Slowest relaxation of a stirred mixture of 4 species

N particles react by
A + B ⇌ B + C, k = 2 forward, 2 back
A + B ⇌ B + D, k = 1 forward, 1 back
A + C ⇌ B + C, k = 1 forward, 1 back
B + C ⇌ C + D, k = 3 forward, 3 back
B + D ⇌ 2C, k = 2 forward, 2 back
at rates k·nn′/N, or k·n(n − 1)/N for like reactants. Bound the master equation's least nonzero decay rate Δ, over all compositions, as N → ∞.

All bounds are rounded outwards (lower ones down, upper ones up). The percentage width comes from the printed bounds.

Write dp/dt = −Hp/N. Detailed balance holds at A:B:C:D = 1:1:1:1, so H is similar to a sum of positive terms hᵢⱼ, one for each pair of particles. Two particles: H = [[3,0,−2,−1,0,0], [0,1,−1,0,0,0], [−2,−1,6,0,0,−3], [−1,0,0,3,−4,0], [0,0,0,−2,4,0], [0,0,−3,0,0,3]] on AB,AC,BC,BD,CC,CD; and H = 0 on any other pair. So a pair term has norm at most 8.524.

Upper bounds. The fractions obey a′ = −3ab − ac + 3bc + bd, b′ = ac − 4bc − 2bd + 2c² + 3cd, c′ = 2ab − 2bc + 4bd − 4c², d′ = ab + 3bc − 3bd + 2c² − 3cd. Near an equilibrium, linear observables are eigenfunctions up to an error of order 1/√N, so each nonzero eigenvalue x of the linearized dynamics is at least Δ. Among the species present, its matrix is minus the Jacobian. For absent species it is instead minus the rate matrix of one such particle in that background, which counts as lost when a reaction leaves two of them. For example, by composition A:B:C:D,
1:0:0:0 has [[0,0,0,0], [0,3,0,0], [0,0,1,0], [0,0,0,0]], x²(x − 1)(x − 3) = 0, so Δ ≤ 1.
0:1:0:0 has [[3,0,−2,−1], [0,0,0,0], [−2,0,6,0], [−1,0,0,3]], x(x³ − 12x² + 40x − 36) = 0, so Δ ≤ 1.466.
0:0:0:1 has [[0,0,0,0], [0,3,0,0], [0,0,3,0], [0,0,0,0]], x²(x − 3)² = 0, so Δ ≤ 3.
1:0:0:1 has [[0,0,0,0], [0,2,0,0], [0,0,2,0], [0,0,0,0]], x²(x − 2)² = 0, so Δ ≤ 2.
1:1:1:1 has [[4,−1,−2,−1], [−1,6,−4,−1], [−2,−4,10,−4], [−1,−1,−4,6]]/4, x(4x − 7)(4x² − 19x + 18) = 0, so Δ ≤ (19 − √73)/8 ≤ 1.307.

Lower bounds. H² sums products of pair terms that coincide (≥ 0), share one particle (T) or are disjoint (R ≥ 0). If T + tR ≥ κH for n particles and some fixed t, averaging over the n-subsets of N particles gives T + tR(n − 3)/(N − 3) ≥ κH(N − 2)/(n − 2). For large N the left side is at most H², so Δ ≥ κ/(n − 2).

Lower bounds on Δ as n grows. Knabe's version uses only the n-particle gap ε and the pair term's norm, and the other columns are κ/(n − 2):
n | largest matrix | gap ε of H ≥ | Knabe (ε − 8.524)/(n − 2) | t = 0 | t = 1 | t = 100 | seconds
3 | 15 | 1.664 | none | fails (≈ −2.7) | fails (≈ −2.7) | fails (≈ −2.7) | 0.01
4 | 29 | 2.524 | none | fails (≈ −1.3) | fails (≈ −1.1) | fails (≈ −0.57) | 0.02
5 | 49 | 3.36 | none | fails (≈ −0.91) | fails (≈ −0.60) | 0.293 | 0.02
7 | 111 | 5.165 | none | fails (≈ −0.51) | fails (≈ −0.096) | 0.948 | 0.04
10 | 274 | 8.275 | none | fails (≈ −0.24) | 0.281 | 0.9957 | 0.3

So 0.9957 ≤ Δ ≤ 1, a width of 0.43% of the upper bound. A worst state (uncertified) at n = 10, t = 100 has mean composition 90:≈0:10:≈0%, against 100:0:0:0% for the best equilibrium above.